Ground-state bootstrap of four planar rotors with cosine coupling

The angles φⱼ have period 2π, and nⱼ = −i ∂/∂φⱼ has no cut-off. H = n₁² + 0.5n₂² + 0.5n₃² + n₄² + V, with
  V = −cos φ₃ + 4 cos(φ₁ − φ₃) − cos(φ₂ + φ₃) + 4 cos(φ₂ + φ₄).
Bound the ground energy E₀ on both sides.

Bounds, including derived ones, are rounded outwards (lower ones down, upper ones up). Gaps and growth factors come from the printed numbers.

The ground state is invariant under (φ₁, φ₂, φ₃, φ₄) → (−φ₁, −φ₂, −φ₃, −φ₄). For an angle θ, write i[H, θ] = 2κm with [θ, m] = i, and V′ = i[m, V]. The stationarity of m sin tθ is the recursion 2κt⟨m cos tθ m⟩ = ⟨V′ sin tθ⟩ − ½κt³⟨cos tθ⟩. For instance, at t = 1:
  θ = φ₁ − φ₃: κ = 1.5, m = (2n₁ − n₃)/3, V′ = (−sin φ₃ − 12 sin(φ₁ − φ₃) − sin(φ₂ + φ₃))/3
    ⟨m cos θ m⟩ = (−24 + 2⟨cos φ₁⟩ + 2⟨cos(φ₁ + φ₂)⟩ − 9⟨cos(φ₁ − φ₃)⟩ − 2⟨cos(φ₁ − 2φ₃)⟩ + 24⟨cos(2φ₁ − 2φ₃)⟩ − 2⟨cos(φ₁ − φ₂ − 2φ₃)⟩)/36
  θ = φ₂ + φ₃: κ = 1, m = 0.5n₂ + 0.5n₃, V′ = 0.5 sin φ₃ + 2 sin(φ₁ − φ₃) + sin(φ₂ + φ₃) − 2 sin(φ₂ + φ₄)
    ⟨m cos θ m⟩ = 0.25 + 0.125⟨cos φ₂⟩ − 0.5⟨cos(φ₁ + φ₂)⟩ − 0.25⟨cos(φ₂ + φ₃)⟩ − 0.5⟨cos(φ₃ − φ₄)⟩ − 0.125⟨cos(φ₂ + 2φ₃)⟩ + 0.5⟨cos(φ₁ − φ₂ − 2φ₃)⟩ − 0.25⟨cos(2φ₂ + 2φ₃)⟩ + 0.5⟨cos(2φ₂ + φ₃ + φ₄)⟩

For a real periodic F, H is the local energy ε = (H exp F)/exp F plus a positive form in the operators ∂ⱼ − ∂ⱼF. Take
  F = 0.4 cos φ₃ − cos(φ₁ − φ₃) + 0.3 cos(φ₂ + φ₃) − cos(φ₂ + φ₄)
  ∂₁F = sin(φ₁ − φ₃)
  ∂₂F = −0.3 sin(φ₂ + φ₃) + sin(φ₂ + φ₄)
  ∂₃F = −0.4 sin φ₃ − sin(φ₁ − φ₃) − 0.3 sin(φ₂ + φ₃)
  ∂₄F = sin(φ₂ + φ₄)
  ε = −1.585 + 0.2 cos φ₁ − 0.06 cos φ₂ − 0.8 cos φ₃ + 0.15 cos(φ₁ + φ₂) + 2.5 cos(φ₁ − φ₃) − 0.7 cos(φ₂ + φ₃) + 2.5 cos(φ₂ + φ₄) + 0.04 cos 2φ₃ + 0.15 cos(φ₃ − φ₄) − 0.2 cos(φ₁ − 2φ₃) + 0.06 cos(φ₂ + 2φ₃) + 0.75 cos(2φ₁ − 2φ₃) − 0.15 cos(φ₁ − φ₂ − 2φ₃) + 0.045 cos(2φ₂ + 2φ₃) − 0.15 cos(2φ₂ + φ₃ + φ₄) + 0.75 cos(2φ₂ + 2φ₄)
A sum of squares proves ε ≥ −6.78, so E₀ ≥ −6.78.

At level L, an operator O combines products of up to L of V's exponentials, and of up to L − 1 with one nⱼ. Every state has ⟨O†O⟩ ≥ 0, and the ground state is stationary and has ⟨O†[H, O]⟩ ≥ 0 too. The least and greatest ⟨H⟩ that they allow bound E₀, by exactly checked semidefinite duals. The gap is from the lower bound to the best trial energy, relative to the zero-point energy, E₀ − min V ≈ 4.16.

L | operators | lower, from ⟨O†O⟩ alone | lower | upper | gap | seconds
1 | 13 | −6.29 | −6.20 | none | 0.087 | 0.07
2 | 77 | −5.875 | −5.852 | −4.53 | 0.0034 | 33

Trial states give E₀ ≤ −5.20 (a product state) and E₀ ≤ −5.838 (all |nⱼ| ≤ 6). With constraints left out at level 2:

restriction | lower | distance from the best trial energy grows by
only multiples of one term's angle | −5.854 | ×1.1
no product of two exponentials | −5.893 | ×3.9
no new operator uses φ₃ | −5.876 | ×2.7

The constraints bound other means too. The last two columns are uncertified.

mean of | certified at level 2, with ⟨H⟩ ≤ the trial energy | an optimum of ⟨O†O⟩ ≥ 0 at level 1 | product state
cos(φ₁ − φ₃) | [−0.789, −0.777] | −0.79 | −0.72
cos(φ₂ + φ₃) | [0.663, 0.708] | 0.71 | 0.78
cos(φ₂ + φ₄) | [−0.787, −0.775] | −0.79 | −0.71
cos φ₃ | [0.775, 0.805] | 0.80 | 0.89

O = −sin φ₃ + 0.2 sin(φ₁ − φ₃) + 0.5 sin(φ₂ + φ₃) + 0.1 sin(φ₂ + φ₄) has zero mean, ⟨O[H, O]⟩ ≤ 0.189 and ⟨O²⟩ ≥ 0.23, so E₁ − E₀ ≤ 0.822 (diagonalization gives 0.444). The harmonic approximation min V + ½Σω, with min V ≈ −10 and ω ≈ 0.50, 1.27, 3.48, 3.61, gives −5.57, which is provably too high.